Two coupled potential curves

(a) A particle on the line with two internal states has H = −d²/dx² + [[V₁, C], [C, V₂]] (ħ²/2m = 1), with V₁ = x², V₂ = x² − 4x + 1 and C = x/2. Enclose its lowest energy E₀.
(b) As in (a), with C = x.
(c) As in (a), with C = 2x.

Bounds are rounded outwards (lower ones down, upper ones up). Gaps and percentages come from the rounded numbers as printed.

(a) Each channel obeys −d²/dx² ≥ W′ − W² with a W of its own. So with Uᵢ = Vᵢ + Wᵢ′ − Wᵢ², H ≥ E if U₁ > E and (U₁ − E)(U₂ − E) ≥ C² everywhere.

Take W₁ = W₂ = 2x/3 − 7/6, and E = −8/3. Then
  U₁ − E = 5x²/9 + 14x/9 + 71/36 = (5/9)(x + 7/5)² + 53/60
  U₂ − E = 5x²/9 − 22x/9 + 107/36
  (U₁ − E)(U₂ − E) − C² = 25x⁴/81 − 40x³/81 − 47x²/36 − 16x/81 + 7597/1296 = (25/81)(x² − 4x/5 − 16/5)² + (17/36)(x − 32/17)² + 839/816
so E₀ ≥ −8/3 > −2.667.

Upper bound. Put exp(−a(x − bᵢ)²/2) in channel i, with overlap exp(−a(b₁ − b₂)²/4). For a = 1, b₁ = 2 and b₂ = 2, the channels' energies are 1/2 + 1/2 + 4 = 5 and 1/2 + 1/2 − 3 = −2, and their coupling is 1. So E₀ ≤ 3/2 − √((7/2)² + 1) = 3/2 − √53/2 < −2.140.

So −2.667 ≤ E₀ ≤ −2.140, a gap of 53% of the height above the lower adiabatic curve's minimum (1.00). Numerically (uncertified) E₀ ≈ −2.1413. On the same scale the lower bound misses it by 53%, and the upper by 0.13%.

(b) Take W₁ = W₂ = 3x/5 − 6/5, and E = −3. Then
  U₁ − E = 16x²/25 + 36x/25 + 54/25 = (6/25)(x + 3)² + 2x²/5
  U₂ − E = 16x²/25 − 64x/25 + 79/25
  (U₁ − E)(U₂ − E) − C² = 256x⁴/625 − 448x³/625 − 801x²/625 − 612x/625 + 4266/625 = (256/625)(x² − 7x/8 − 8/3)² + (221/375)(x − 542/221)² + 3662/9945
so E₀ ≥ −3.

For a = 1, b₁ = 2 and b₂ = 2, the channels' energies are 1/2 + 1/2 + 4 = 5 and 1/2 + 1/2 − 3 = −2, and their coupling is 2. So E₀ ≤ 3/2 − √((7/2)² + 4) = 3/2 − √65/2 < −2.531.

So −3.000 ≤ E₀ ≤ −2.531, a gap of 47% of the height above the lower adiabatic curve's minimum (0.999). Numerically (uncertified) E₀ ≈ −2.5456. On the same scale the lower bound misses it by 45%, and the upper by 1.5%.

(c) Take W₁ = W₂ = 2x/3 − 4/3, and E = −9/2. Then
  U₁ − E = 5x²/9 + 16x/9 + 61/18 = (5/9)(x + 8/5)² + 59/30
  U₂ − E = 5x²/9 − 20x/9 + 79/18
  (U₁ − E)(U₂ − E) − C² = 25x⁴/81 − 20x³/81 − 98x²/27 + 22x/81 + 4819/324 = (25/81)(x² − 2x/5 − 13/2)² + (1/3)(x − 2)² + 1/2
so E₀ ≥ −9/2 = −4.5.

Take W₁ = 3x/5 − 1 and W₂ = 4x/5 − 2, and E = −13/3. Then
  U₁ − E = 16x²/25 + 6x/5 + 59/15 = (16/25)(x + 15/16)² + 809/240
  U₂ − E = 9x²/25 − 4x/5 + 32/15
  (U₁ − E)(U₂ − E) − C² = 144x⁴/625 − 2x³/25 − 817x²/375 − 44x/75 + 1888/225 = (144/625)(x² − 25x/144 − 5)² + (37/400)(x − 16/3)² + 233x²/9000
so E₀ ≥ −13/3 > −4.334.

For a = 1, b₁ = 5/2 and b₂ = 5/2, the channels' energies are 1/2 + 1/2 + 25/4 = 29/4 and 1/2 + 1/2 − 11/4 = −7/4, and their coupling is 5. So E₀ ≤ 11/4 − √((9/2)² + 25) = 11/4 − √181/2 < −3.976.

So −4.334 ≤ E₀ ≤ −3.976, a gap of 36% of the height above the lower adiabatic curve's minimum (0.999). Numerically (uncertified) E₀ ≈ −3.9856. On the same scale the lower bounds −4.500 and −4.334 miss it by 51% and 35%, and the upper by 0.96%.